Bottom of the lowest band, from local energies, in a square lattice with plane group p4gm

A particle in the infinite continuum has H = −∇² + V, where

V = −C₁ + 0.6 C₂ + 0.3 C₃
C₁ = cos x cos y
C₂ = sin 2x sin y − sin x sin 2y
C₃ = cos 3x cos y + cos x cos 3y

Lengths are in units of a/2π and energies of (2πħ/a)²/2m, for a square of side a. Reciprocal vectors G = (h, j) have integer entries, and |G|² = h² + j². Bound the least energy E₀, which is measured from V's mean.

Bounds are rounded outwards (lower ones down, upper ones up). Percentages come from the printed numbers.

Term by term V ≥ −(1×1 + 0.6×2 + 0.3×2) = −2.8, and subdividing the cell proves V ≥ v = −0.894. To improve on E₀ ≥ −0.894, write H = (∇ + ∇S)†·(∇ + ∇S) + ε, with S real and periodic. Here ε = V + ∇²S − |∇S|² is the local energy of exp(−S). The first term is nonnegative and annihilates exp(−S), so min ε ≤ E₀ ≤ max ε (Barta).

Build S from C₁, C₂ and C₃. Each symmetrized wave C below has −∇²C = tC, so its coefficient in ∇Cᵢ·∇Cⱼ is that in CᵢCⱼ times (tᵢ + tⱼ − t)/2.

wave | t | size at most
C₁ | 2 | 1
C₂ | 5 | 2
C₃ | 10 | 2
C₄ = cos 2x + cos 2y | 4 | 2
C₅ = cos 2x cos 2y | 8 | 1
C₆ = sin 3x sin 2y − sin 2x sin 3y | 13 | 2
C₇ = cos 4x + cos 4y | 16 | 2
C₈ = sin 4x sin y − sin x sin 4y | 17 | 2
C₉ = cos 3x cos 3y | 18 | 1
C₁₀ = cos 4x cos 2y + cos 2x cos 4y | 20 | 2
C₁₁ = sin 4x sin 3y − sin 3x sin 4y | 25 | 2
C₁₂ = sin 5x sin 2y − sin 2x sin 5y | 29 | 2
C₁₃ = cos 4x cos 4y | 32 | 1
C₁₄ = cos 6x + cos 6y | 36 | 2
C₁₅ = cos 6x cos 2y + cos 2x cos 6y | 40 | 2

C₁² = 1/4 + (1/4) C₄ + (1/4) C₅, so |∇C₁|² = 1/2 − (1/2) C₅
C₁C₂ = −(1/4) C₂ + (1/4) C₆, so ∇C₁·∇C₂ = −(1/4) C₂ − (3/4) C₆
C₁C₃ = (1/4) C₄ + (1/2) C₅ + (1/4) C₇ + (1/4) C₁₀, so ∇C₁·∇C₃ = C₄ + C₅ − (1/2) C₇ − C₁₀
C₂² = 1/2 − (1/2) C₁ − (1/4) C₄ + (1/2) C₃ − (1/4) C₇ − (1/2) C₉ + (1/4) C₁₀, so |∇C₂|² = 5/2 − 2 C₁ − (3/4) C₄ + (3/4) C₇ + 2 C₉ − (5/4) C₁₀
C₂C₃ = (1/2) C₂ − (1/4) C₆ − (1/4) C₈ − (1/4) C₁₁ + (1/4) C₁₂, so ∇C₂·∇C₃ = (5/2) C₂ − (1/4) C₆ + (1/4) C₈ + (5/4) C₁₁ − (7/4) C₁₂
C₃² = 1/2 + (1/4) C₄ + (1/2) C₅ + (1/2) C₁₀ + (1/2) C₁₃ + (1/4) C₁₄ + (1/4) C₁₅, so |∇C₃|² = 5 + 2 C₄ + 3 C₅ − 3 C₁₃ − 2 C₁₄ − (5/2) C₁₅

For S = s₁C₁ + s₂C₂ + s₃C₃, ε has mean −0.5 s₁² − 2.5 s₂² − 5 s₃², and its terms include C₁ times −1 − 2 s₁ + 2 s₂², C₂ times 0.6 − 5 s₂ + 0.5 s₁s₂ − 5 s₂s₃ and C₃ times 0.3 − 10 s₃.

The coefficients −0.5, 0.12 and 0.03 would make ∇²S cancel V. Tuned for a term-by-term estimate, S = −0.48 C₁ + 0.11 C₂ + 0.03 C₃ gives
ε = −0.14995 − 0.0158 C₁ + 0.0071 C₂ + 0.036075 C₄ + 0.1413 C₅ − 0.07755 C₆ − 0.023475 C₇ − 0.00165 C₈ − 0.0242 C₉ − 0.013675 C₁₀ − 0.00825 C₁₁ + 0.01155 C₁₂ + 0.0027 C₁₃ + 0.0018 C₁₄ + 0.00225 C₁₅.
The waves add up to at most 0.5508 in size, so E₀ ≥ −0.701.

Tuned for the true minimum, S = −0.37 C₁ + 0.094 C₂ + 0.029 C₃ gives
ε = −0.094745 − 0.242328 C₁ + 0.09898 C₂ + 0.01 C₃ + 0.026405 C₄ + 0.087387 C₅ − 0.050807 C₆ − 0.017357 C₇ − 0.001363 C₈ − 0.017672 C₉ − 0.010415 C₁₀ − 0.006815 C₁₁ + 0.009541 C₁₂ + 0.002523 C₁₃ + 0.001682 C₁₄ + 0.0021025 C₁₅.
At (0, 0), ε ≈ −0.240, and subdivision proves −0.243 ≤ ε ≤ 0.33 everywhere.

Since min ε is concave in S, it can be maximized numerically, and then proved by subdivision. The listed waves join S in order of their terms' sizes in the last ε above. The shortfall is measured from the upper end of −0.147019 ≤ E₀ ≤ −0.147018, which Ritz's method and a Schur complement give in 461 fully symmetric functions (the ground state is positive, so it has that symmetry).

waves in S | rounded coefficients of C₁, C₂, C₃ | E₀ ≥ | relative shortfall | time
C₁, C₂ and C₃ | −0.37, 0.094, 0.029 | −0.2430 | 65% | 46 ms
+ C₅, C₆ | −0.43, 0.10, 0.029 | −0.1983 | 35% | 50 ms
+ C₄, C₇, C₁₀ | −0.45, 0.11, 0.031 | −0.1733 | 18% | 83 ms
+ C₈, C₉, C₁₁, C₁₂, C₁₃, C₁₄, C₁₅ | −0.47, 0.11, 0.028 | −0.1514 | 3.0% | 0.4 s
+ 15 more from the previous row's ε | −0.47, 0.11, 0.029 | −0.14725 | 0.16% | 1.5 s

Add one wave to C₁, C₂ and C₃ and optimize again, for six of the twelve others. C₄ with a rounded coefficient of −0.014 gives E₀ ≥ −0.2322 (removing 11% of the shortfall), C₅ with 0.0073 gives −0.2068 (38%) and C₇ with −0.00087 gives −0.2187 (25%). C₆, C₁₀ and C₁₂ each remove little or nothing.

Second-order perturbation theory gives −1²×(1/4)/2 − 0.6²×(1/2)/5 − 0.3²×(1/2)/10 ≈ −0.1655, which is provably too low, by about 13% of |E₀|.